A donor with 37 nuclei, in a field

An electron spin 1/2 has H = 900 Sᶻ + Σ A S·I (model values, MHz) with 1 × ³¹P (I = 1/2, A = 60), 6 × ²⁹Si (I = 1/2, A = 20), 6 × ²⁹Si (I = 1/2, A = 12) and 24 × ²⁹Si (I = 1/2, A = 8). Bound the lowest energy E at M = Sᶻ + Σ Iᶻ = −8, 0 and 9.

Bounds are rounded outwards (lower ones down, upper ones up), and the pieces' minima and the coefficients in Hψ/ψ are rounded down. Gains and percentages come from the printed bounds.

A star of bonds has no sign problem, so by Perron–Frobenius each group's total spin K is maximal in the lowest state, K = (1/2, 3, 3, 12). Give each a piece A S·K + βSᶻ − μm, with m = Sᶻ + Kᶻ. These sum to H − μM if Σβ = 900 + 3μ, and then E ≥ μM + the sum of their minima. Their lower Breit–Rabi levels are −A/4 − μm − ½√(A²(K+½)² + 2Aβm + β²), or AK/2 ± β/2 − μm in the stretched states m = ±(K+½). With μ = 0, β = (361, 246, 149, 144) gives E ≥ −197.977 − 155.014 − 93.699 − 121.617 = −568.307 at every M.

Barta's bound is E ≥ min Hψ/ψ for any ψ > 0, with the off-diagonal elements made negative. View a group as 2K qubits with n up, and take ψ = Π zⁿ. To the diagonal energy, flip-flops add −Σ|A|z(2K − n)/2 with the electron up, and −Σ|A|n/(2z) with it down.

M = −8. The basis state Sᶻ = −1/2, Kᶻ = (1/2, 3, 1, −12) gives E ≤ −(900 + 60×1/2 + 20×3 + 12×1 − 8×12)/2 = −453. With μ = −6 the minima are:
  A = 60, β = 264, at m = 0: −15 − ½√(60² + 264²) ≥ −150.367
  A = 20, β = 165, at m = 5/2: −5 + 15 − ½√(70² + 16500 + 165²) ≥ −100.256
  A = 12, β = 189, at m = −1/2: −3 − 3 − ½√(42² − 2268 + 189²) ≥ −99.831
  A = 8, β = 264, at m = −23/2: −2 − 69 − ½√(100² − 48576 + 264²) ≥ −159.205
So E ≥ −150.367 − 100.256 − 99.831 − 159.205 + 48 = −461.659. With z = (6.6, 6.6, 5.1, 1.3), Hψ/ψ is at least:
  electron up, Σn = 10: −563.4 + 228n₁ + 76n₂ + 36.6n₃ + 9.2n₄, least at (0, 0, 0, 10): −471.4
  electron down, Σn = 11: −339 − 34.546n₁ − 11.516n₂ − 7.177n₃ − 7.077n₄, least at (1, 6, 4, 0): −471.35
So E ≥ −471.4 by Barta. Diagonalizing 183 states certifies [−455.555, −455.554], with ⟨Kᶻ⟩ ≈ (0.50, 2.95, 0.90, −11.84).

M = 0. The basis state Sᶻ = −1/2, Kᶻ = (1/2, 3, 3, −6) gives E ≤ −(900 + 60×1/2 + 20×3 + 12×3 − 8×6)/2 = −489. With μ = −4.4 the minima are:
  A = 60, β = 242.8, at m = 0: −15 − ½√(60² + 242.8²) ≥ −140.052
  A = 20, β = 148, at m = 5/2: −5 + 11 − ½√(70² + 14800 + 148²) ≥ −95.986
  A = 12, β = 89, at m = 5/2: −3 + 11 − ½√(42² + 5340 + 89²) ≥ −53.289
  A = 8, β = 407, at m = −11/2: −2 − 24.2 − ½√(100² − 35816 + 407²) ≥ −213.172
So E ≥ −140.052 − 95.986 − 53.289 − 213.172 = −502.499. With z = (6.16, 6.16, 6.16, 6.16), Hψ/ψ is at least:
  electron up, Σn = 18: −1028.52 + 214.8n₁ + 71.6n₂ + 42.96n₃ + 28.64n₄, least at (0, 0, 0, 18): −513
  electron down, Σn = 19: −339 − 34.871n₁ − 11.624n₂ − 6.975n₃ − 4.65n₄, least at (1, 6, 6, 6): −513.365
So E ≥ −513.365 by Barta. Diagonalizing 196 states certifies [−493.356, −493.355], with ⟨Kᶻ⟩ ≈ (0.49, 2.93, 2.78, −5.71).

M = 9. The basis state Sᶻ = −1/2, Kᶻ = (1/2, 3, 3, 3) gives E ≤ −(900 + 60×1/2 + 20×3 + 12×3 + 8×3)/2 = −525. With μ = −3.7 the minima are:
  A = 60, β = 251, at m = 0: −15 − ½√(60² + 251²) ≥ −144.036
  A = 20, β = 155, at m = 5/2: −5 + 9.25 − ½√(70² + 15500 + 155²) ≥ −101.137
  A = 12, β = 93, at m = 5/2: −3 + 9.25 − ½√(42² + 5580 + 93²) ≥ −56.982
  A = 8, β = 389.9, at m = 5/2: −2 + 9.25 − ½√(100² + 15596 + 389.9²) ≥ −203.474
So E ≥ −144.036 − 101.137 − 56.982 − 203.474 − 33.3 = −538.929. With z = (7.9, 8.3, 14, 22), Hψ/ψ is at least:
  electron up, Σn = 27: −3012 + 267n₁ + 93n₂ + 90n₃ + 92n₄, least at (0, 0, 6, 21): −540
  electron down, Σn = 28: −339 − 33.798n₁ − 11.205n₂ − 6.429n₃ − 4.182n₄, least at (1, 6, 6, 15): −541.332
So E ≥ −541.332 by Barta. Diagonalizing 171 states certifies [−529.547, −529.546], with ⟨Kᶻ⟩ ≈ (0.49, 2.95, 2.86, 3.19).

Each bound's distance from the upper end of E's enclosure, relative to that end's gain below the basis state. The last two bounds optimize a log ψ that is quadratic in the n's:
M | gain | pieces | Barta | quadratic, lower | quadratic, upper
−8 | 2.554 | 239% | 620% | −456.57 (40%) | −455.525 (1.1%)
0 | 4.355 | 210% | 459% | −495.37 (46%) | −493.334 (0.48%)
9 | 4.546 | 206% | 259% | −531.09 (34%) | −529.536 (0.22%)